Three lower bounds compared for a quadratic-plus-quartic potential in two dimensions

(a) A particle in two dimensions has H = −∇² + V with V = 9r⁴ + r²/2 (ħ²/2m = 1). E₀ is its lowest energy. Bound E₀ by a solvable potential, by a factorization and by Temple's inequality.
(b) As in (a), with V = 9r⁴ + 4r².

Bounds are rounded outwards (lower ones down, upper ones up), and energy variances are rounded up. Gaps, percentages and ratios of misses come from the rounded numbers as printed.

(a) The ground state has no node, so work among radial states. Here ∇²ψ = ψ″ + ψ′/r, with weight r.

The harmonic potential V₀ = 9r² has levels eₙ = 3(4n + 2). Since
  V − V₀ + 81/40 = 9r⁴ − 17r²/2 + 81/40 = 9(r² − 17/36)² + 13/720 ≥ 0
min–max gives E₀ ≥ 6 − 81/40 = 159/40.

For real W(r), integrating ‖ψ′ + Wψ‖² by parts gives H = A†A + U, with A = d/dr + W and U = V + div W − W², where div W = W′ + W/r (it is enough to treat ψ that vanish near r = 0). As A†A ≥ 0, E₀ ≥ inf U, and a number lies under U if the difference can be written with no negative term. With W = br² + ar, U = (9 − b²)r⁴ − 2abr³ + (1/2 − a²)r² + 3br + 2a, and inf U is largest near a = 2.33 and b = 1.03. For W = 7r²/8 + 19r/8,
  div W = 21r/8 + 19/4 and W² = 49r⁴/64 + 133r³/32 + 361r²/64
  U = 527r⁴/64 − 133r³/32 − 329r²/64 + 21r/8 + 19/4
  U − 55/12 = (r − 2/3)²(527r²/64 + 655r/96 + 149/504) + (5/4032)(r − 16/3)² ≥ 0
so E₀ ≥ 55/12 > 4.5833.

Let E₁ be the next level in this sector. The harmonic potential V₀ = 16r² has levels eₙ = 4(4n + 2). Since
  V − V₀ + 27/4 = 9r⁴ − 31r²/2 + 27/4 = 9(r² − 31/36)² + 11/144 ≥ 0
min–max gives E₁ ≥ 24 − 27/4 = 69/4. If E₁ ≥ ρ, then (H − E₀)(H − ρ) ≥ 0, so a state of mean energy η < ρ and variance σ² gives Temple's bounds η − σ²/(ρ − η) ≤ E₀ ≤ η.

For ψ = (1 + 5r²/4)φ with φ = e^(−5r²/2), (H − 5)ψ = (45r⁶/4 − 173r⁴/8 + 27r²/4)φ. Averaging over the normalized φ², ⟨rⁿ⁺²⟩/⟨rⁿ⟩ = (n + 2)/10, so ⟨r²⟩ = 1/5, ⟨r⁴⟩ = 2/25, ⟨r⁶⟩ = 6/125, ⟨r⁸⟩ = 24/625, ⟨r¹⁰⟩ = 24/625 and ⟨r¹²⟩ = 144/3125. Then
  ‖ψ‖² = ⟨25r⁴/16 + 5r²/2 + 1⟩ = 1/8 + 1/2 + 1 = 13/8
  (ψ, (H − 5)ψ) = ⟨225r⁸/16 − 505r⁶/32 − 211r⁴/16 + 27r²/4⟩ = 27/50 − 303/400 − 211/200 + 27/20 = 31/400
  ‖(H − 5)ψ‖² = ⟨2025r¹²/16 − 7785r¹⁰/16 + 39649r⁸/64 − 4671r⁶/16 + 729r⁴/16⟩ = 729/125 − 4671/250 + 118947/5000 − 14013/1000 + 729/200 = 2847/5000
so η = 5 + (31/400)/(13/8) = 3281/650 and σ² = (2847/5000)/(13/8) − (31/650)² < 0.349. Thus E₀ ≥ 3281/650 − 0.349/(69/4 − 3281/650) > 5.0190.

So 5.0190 ≤ E₀ ≤ 5.0477, a gap of 0.57% of the zero-point energy. Numerically (uncertified) E₀ ≈ 5.03269. On the same scale the lower bounds 3.9750, 4.5833 and 5.0190 miss it by 21%, 8.9% and 0.27%, and the upper by 0.30%. Here Temple's inequality comes 0.44939/0.01369 ≈ 33 times closer than the factorization.

(b) The harmonic potential V₀ = 9r² has levels eₙ = 3(4n + 2). Since
  V − V₀ + 25/36 = 9r⁴ − 5r² + 25/36 = 9(r² − 5/18)² ≥ 0
min–max gives E₀ ≥ 6 − 25/36 = 191/36.

With W = br² + ar, U = (9 − b²)r⁴ − 2abr³ + (4 − a²)r² + 3br + 2a, and inf U is largest near a = 2.87 and b = 0.863. For W = 7r²/8 + 23r/8,
  div W = 21r/8 + 23/4 and W² = 49r⁴/64 + 161r³/32 + 529r²/64
  U = 527r⁴/64 − 161r³/32 − 273r²/64 + 21r/8 + 23/4
  U − 86/15 = r(r − 2/3)²(527r/64 + 571/96) + (1/192)(r − 16/9)² + 1/4860 ≥ 0
so E₀ ≥ 86/15 > 5.7333.

The harmonic potential V₀ = 16r² has levels eₙ = 4(4n + 2). Since
  V − V₀ + 4 = 9r⁴ − 12r² + 4 = 9(r² − 2/3)² ≥ 0
min–max gives E₁ ≥ 24 − 4 = 20.

For ψ = (1 + r²)φ with φ = e^(−5r²/2), (H − 6)ψ = (9r⁶ − 12r⁴ + 3r²)φ. Averaging over the normalized φ², ⟨rⁿ⁺²⟩/⟨rⁿ⟩ = (n + 2)/10, so ⟨r²⟩ = 1/5, ⟨r⁴⟩ = 2/25, ⟨r⁶⟩ = 6/125, ⟨r⁸⟩ = 24/625, ⟨r¹⁰⟩ = 24/625 and ⟨r¹²⟩ = 144/3125. Then
  ‖ψ‖² = ⟨r⁴ + 2r² + 1⟩ = 2/25 + 2/5 + 1 = 37/25
  (ψ, (H − 6)ψ) = ⟨9r⁸ − 3r⁶ − 9r⁴ + 3r²⟩ = 216/625 − 18/125 − 18/25 + 3/5 = 51/625
  ‖(H − 6)ψ‖² = ⟨81r¹² − 216r¹⁰ + 198r⁸ − 72r⁶ + 9r⁴⟩ = 11664/3125 − 5184/625 + 4752/625 − 432/125 + 18/25 = 954/3125
so η = 6 + (51/625)/(37/25) = 5601/925 and σ² = (954/3125)/(37/25) − (51/925)² < 0.204. Thus E₀ ≥ 5601/925 − 0.204/(20 − 5601/925) > 6.0405.

So 6.0405 ≤ E₀ ≤ 6.0552, a gap of 0.24% of the zero-point energy. Numerically (uncertified) E₀ ≈ 6.05093. On the same scale the lower bounds 5.3055, 5.7333 and 6.0405 miss it by 12%, 5.2% and 0.17%, and the upper by 0.071%. Here Temple's inequality comes 0.31763/0.01043 ≈ 30 times closer than the factorization.